Temple and Schur bounds for Fe₄ as a butterfly

All 4 sites are Fe³⁺ (s = 5/2). H = Σ J Sᵢ·Sⱼ over 5 bonds (model values, cm⁻¹):
J = 45 on 1–2
J = 30 on 1–3, 1–4, 2–4
J = 26 on 2–3
Bound E(S), the lowest energy of total spin S, and find the ground state's spin.

Bounds are rounded outwards (lower ones down, upper ones up), and the squared elements w and the terms of Schur's sum are rounded up. Errors and differences come from the printed numbers.

With S(…) summing spins, H is H₀ = 45 S₁·S₂ + 30 S(1,2)·S(3,4) plus V = −4 S₂·S₃. If S(1,2) and S(3,4) have spins a and b, H₀ has Kambe's levels ε = 7.5 a(a+1) − 15 b(b+1) + 15 S(S+1) − 393.75. Also −4 S₂·S₃ ≥ −4×(5/2)×(5/2) = −25.

By Weyl, a sector's nth level is at least its nth ε − 25; ρ is this bound for n = 2. Its first Kambe state has ⟨H⟩ = η ≥ E, where each bond of V adds J × projection factors × the dot product of the groups it joins. V's squared elements w to other states follow from 6j symbols, and only nonzero ones are listed. Temple gives E ≥ η − Σw/(ρ − η) if η < ρ. The Schur complement gives E ≥ L if L < ρ and Σ w/(ε − 25 − L) ≤ η − L.

S = 2, 21 multiplets: (a, b) = (3, 5) at ε = −663.75, (4, 5) at −603.75, (2, 4) at −558.75, (5, 5) at −528.75, …
  η = −663.75 − 4×(1/2)×(1/2)×(−18) = −645.75, and ρ = −628.75.
  To (4, 5) at −603.75: w = 4²×5/3 < 26.667
  To (2, 4) at −558.75: w = 4²×495/112 < 70.715
  To (3, 4) at −513.75: w = 4²×11/24 < 7.3334
  To (4, 4) at −453.75: w = 4²×5/378 < 0.21165
  Temple: E ≥ −645.75 − 104.92705/17 ≥ −651.93.
  Schur: L = −648.28 works, as 26.667/19.53 + 70.715/64.53 + 7.3334/109.53 + 0.21165/169.53 ≤ 1.3655 + 1.0959 + 0.067 + 0.0013 = 2.5297 ≤ 2.53.

S = 1, 15 multiplets: (a, b) = (4, 5) at ε = −663.75, (5, 5) at −588.75, (3, 4) at −573.75, (4, 4) at −513.75, …
  η = −663.75 − 4×(1/2)×(1/2)×(−24) = −639.75, and ρ = −613.75.
  To (5, 5) at −588.75: w = 4²×3/8 = 6
  To (3, 4) at −573.75: w = 4²×275/81 < 54.33
  To (4, 4) at −513.75: w = 4²×11/36 < 4.889
  To (5, 4) at −438.75: w = 4²×1/1296 < 0.01235
  Temple: E ≥ −639.75 − 65.23135/26 ≥ −642.26.
  Schur: L = −641.3 works, as 6/27.55 + 54.33/42.55 + 4.889/102.55 + 0.01235/177.55 ≤ 0.218 + 1.277 + 0.048 + 0.001 = 1.544 ≤ 1.55.

S = 3, 24 multiplets: (a, b) = (2, 5) at ε = −618.75, (3, 5) at −573.75, (4, 5) at −513.75, (1, 4) at −498.75, …
  η = −618.75 − 4×(1/2)×(1/2)×(−12) = −606.75, and ρ = −598.75.
  To (3, 5) at −573.75: w = 4²×243/56 < 69.43
  To (1, 4) at −498.75: w = 4²×44/9 < 78.23
  To (2, 4) at −468.75: w = 4²×11/24 < 7.334
  To (3, 4) at −423.75: w = 4²×9/112 < 1.286
  Temple: E ≥ −606.75 − 156.28/8 ≥ −626.29.
  Schur: L = −612.69 works, as 69.43/13.94 + 78.23/88.94 + 7.334/118.94 + 1.286/163.94 ≤ 4.981 + 0.88 + 0.062 + 0.008 = 5.931 ≤ 5.94.

S = 0, 6 multiplets: (a, b) = (5, 5) at ε = −618.75, (4, 4) at −543.75, (3, 3) at −483.75, (2, 2) at −438.75, …
  η = −618.75 − 4×(1/2)×(1/2)×(−30) = −588.75, and ρ = −568.75.
  To (4, 4) at −543.75: w = 4²×275/144 < 30.56
  Temple: E ≥ −588.75 − 30.56/20 ≥ −590.28.
  Schur: L = −590.18 works, as 30.56/21.43 ≤ 1.427 ≤ 1.43.

Diagonalization certifies −646.98656 ≤ E(2) ≤ −646.98655. Errors from that upper end, relative to η − E ≈ −645.75 + 646.98655 = 1.23655, with Schur and Ritz keeping the lowest Kambe states exactly:
  Weyl: ≥ −688.75 (3377%)
  Temple: ≥ −651.93 (400%)
  1 state: ≥ −648.28 (105%), ≤ −645.75 (100%)
  2 states: ≥ −647.37 (31%), ≤ −646.16 (67%)
  3 states: ≥ −647.022 (2.9%), ≤ −646.88 (8.6%)
  5 states: ≥ −646.9877 (0.093%), ≤ −646.9786 (0.64%)
  10 states: ≥ −646.98656 (<0.01%), ≤ −646.98653 (<0.01%)

For other spins Weyl gives E(4) ≥ −553.75 from (1, 5), E(5) ≥ −418.75 from (0, 5), E(6) ≥ −223.75 from (1, 5), and no less for the rest. So S = 2 is lowest, by between −641.3 + 646.98655 = 5.68655 and −639.75 + 646.98656 = 7.23656 cm⁻¹.